Projector identities for a valence-bond solid on a tree of five sites

H is a sum over bonds i–j of polynomials in x = Sᵢ·Sⱼ (ħ = 1). Enclose its lowest eigenvalue E₀ for
  (a) spins 1, 5/2, 1, 1, 1/2, with 2x on 1–2, 2–3; 2x² + 10x on 2–4; x on 4–5
  (b) spins 1, 5/2, 1, 1, 1/2, with 2x on 1–2, 2–3; 2x² + 11x on 2–4; x on 4–5
  (c) spins 1/2, 3/2, 1/2, 3/2, 1, with 4x on 1–2, 2–3; 64x³ + 464x² + 973x on 2–4; 2x on 4–5

Bounds are rounded outwards (lower ones down, upper ones up). Percentages come from the rounded numbers as printed.

(a) On a bond of total spin S, x = [S(S+1) − sᵢ(sᵢ+1) − sⱼ(sⱼ+1)]/2, which gives each term's whole spectrum:
bonds | S | x | term
1–2, 2–3 | 3/2, 5/2, 7/2 | −7/2, −1, 5/2 | −7, −2, 5
2–4 | 3/2, 5/2, 7/2 | −7/2, −1, 5/2 | −21/2, −8, 75/2
4–5 | 1/2, 3/2 | −1, 1/2 | −1, 1/2
The least values give E₀ ≥ 2·(−7) − 21/2 − 1 = −51/2 = −25.5.

Following Affleck, Kennedy, Lieb and Tasaki, split each spin s into 2s spins ½, put m singlets on each bond, and symmetrize each site. A bond then has S ≤ sᵢ + sⱼ − m. Expanding this state in coherent states shows that its ⟨x⟩ is (sᵢ + 1)(sⱼ + 1) times the mean of Ωᵢ·Ωⱼ for unit vectors with the weight Π(1 − Ωᵢ·Ωⱼ)ᵐ. On a bond in no loop, that mean is −m/(m + 2). In the valence-bond state,
  1–2, 2–3: m = 2 and S ≤ 3/2, so x = −7/2 and the term is −7
  2–4: m = 1 and S ≤ 5/2, so (2x + 7)(x + 1) = 2x² + 9x + 7 vanishes and the term is −7 + x, with ⟨x⟩ = 2·(7/2)·(−1/3) = −7/3
  4–5: m = 1 and S ≤ 1/2, so x = −1 and the term is −1
This gives ⟨H⟩ = 2·(−7) − 28/3 − 1 = −73/3 ≤ −24.3333.

Hence −25.5 ≤ E₀ ≤ −24.3333, a gap of 19% of the combined range of the leftover multiples of x (6). Numerically (uncertified) E₀ ≈ −24.6458, so the lower bound has 73% of the slack.

(b) The spectra are
bonds | S | x | term
1–2, 2–3 | 3/2, 5/2, 7/2 | −7/2, −1, 5/2 | −7, −2, 5
2–4 | 3/2, 5/2, 7/2 | −7/2, −1, 5/2 | −14, −9, 40
4–5 | 1/2, 3/2 | −1, 1/2 | −1, 1/2
The least values give E₀ ≥ 2·(−7) − 14 − 1 = −29.

In the valence-bond state,
  1–2, 2–3: m = 2 and S ≤ 3/2, so x = −7/2 and the term is −7
  2–4: m = 1 and S ≤ 5/2, so (2x + 7)(x + 1) = 2x² + 9x + 7 vanishes and the term is −7 + 2x, with ⟨x⟩ = 2·(7/2)·(−1/3) = −7/3
  4–5: m = 1 and S ≤ 1/2, so x = −1 and the term is −1
This gives ⟨H⟩ = 2·(−7) − 35/3 − 1 = −80/3 ≤ −26.6666.

Hence −29 ≤ E₀ ≤ −26.6666, a gap of 19% of the combined range of the leftover multiples of x (12). Numerically E₀ ≈ −27.7231, so the lower bound has 55% of the slack.

(c) The spectra are
bonds | S | x | term
1–2, 2–3 | 1, 2 | −5/4, 3/4 | −5, 3
2–4 | 0, 1, 2, 3 | −15/4, −11/4, −3/4, 9/4 | −1995/4, −1991/4, −1983/4, 21069/4
4–5 | 1/2, 3/2, 5/2 | −5/2, −1, 3/2 | −5, −2, 3
The least values give E₀ ≥ 2·(−5) − 1995/4 − 5 = −2055/4 = −513.75.

In the valence-bond state,
  1–2, 2–3: m = 1 and S ≤ 1, so x = −5/4 and the term is −5
  2–4: m = 1 and S ≤ 2, so (4x + 15)(4x + 11)(4x + 3) = 64x³ + 464x² + 972x + 495 vanishes and the term is −495 + x, with ⟨x⟩ = (5/2)·(5/2)·(−1/3) = −25/12
  4–5: m = 2 and S ≤ 1/2, so x = −5/2 and the term is −5
This gives ⟨H⟩ = 2·(−5) − 5965/12 − 5 = −6145/12 ≤ −512.0833.

Hence −513.75 ≤ E₀ ≤ −512.0833, a gap of 28% of the combined range of the leftover multiples of x (6). Numerically E₀ ≈ −512.2344, so the lower bound has 91% of the slack.